Anticommutation bounds for the Kitaev model on a ring of 11

With Pauli matrices X, Y, Z on 11 sites, H is the sum of
XᵢXⱼ on i–j = 1–2, 3–4, 6–7, 8–9, 10–11
2YᵢYⱼ on i–j = 1–11, 5–6
2ZᵢZⱼ on i–j = 2–3, 4–5, 7–8, 9–10
Bound its lowest eigenvalue E₀.

Bounds are rounded outwards (lower ones down, upper ones up). Percentages come from the printed bounds.

The 11 terms alone give E₀ ≥ −5×1 − 6×2 = −17. If strings P anticommute in pairs, (Σ cP)² = Σ c². Split H into such groups, and add up their minima:
  X₁X₂ ≥ −1
  X₃X₄ + 2Z₂Z₃ ≥ −√5
  X₆X₇ + 2Z₇Z₈ ≥ −√5
  X₈X₉ + 2Z₉Z₁₀ ≥ −√5
  X₁₀X₁₁ + 2Y₁Y₁₁ ≥ −√5
  2Y₅Y₆ + 2Z₄Z₅ ≥ −√8
So E₀ ≥ −1 − 4×√5 − √8 ≥ −12.773.

Halving some terms between two groups does better:
  X₁X₂ + Z₂Z₃ ≥ −√2
  X₃X₄ + Z₂Z₃ ≥ −√2
  X₆X₇ + 2Z₇Z₈ ≥ −√5
  X₈X₉ + 2Z₉Z₁₀ ≥ −√5
  X₁₀X₁₁ + 2Y₁Y₁₁ ≥ −√5
  2Y₅Y₆ + 2Z₄Z₅ ≥ −√8
So E₀ ≥ −2×√2 − 3×√5 − √8 ≥ −12.366.

From above, take a stabilizer state with Y₁Y₁₁ = Z₂Z₃ = Z₄Z₅ = Z₇Z₈ = Z₉Z₁₀ = −1. The other 6 terms average 0, as each anticommutes with one of these (X₁X₂ with Y₁Y₁₁, X₃X₄ with Z₂Z₃, X₆X₇ with Z₇Z₈, X₈X₉ with Z₇Z₈, X₁₀X₁₁ with Y₁Y₁₁, Y₅Y₆ with Z₄Z₅). So E₀ ≤ −5×2 = −10.

A Lanczos vector on 2048 states certifies E₀ ≤ −11.56875. Relative to that upper bound, the groups are 6.9% off and the stabilizer state 14%. A moment bound minimizes ⟨H⟩ requiring only ⟨O†O⟩ ≥ 0, for O in the span of 1 and:
  the 33 single Paulis (11 moments after symmetry): no gain over −17
  the 11 terms, knowing only which anticommute (Lovász): E₀ ≥ −12.242, 5.8% off
  the terms, with their true products (55 moments): E₀ ≥ −12.242, 5.8% off
  + all strings on a site or bond (66 moments): E₀ ≥ −12.242, 5.8% off
  + products of touching terms (99 moments): E₀ ≥ −11.659, 0.78% off
  + products of any two terms (297 moments, 0.2 s): E₀ ≥ −11.581, 0.11% off

Uncertified means of each type of term:
term | Lovász | last relaxation | a ground state
XX | −0.515 | −0.312 | −0.301
YY | −0.782 | −0.805 | −0.808
ZZ | −0.817 | −0.850 | −0.853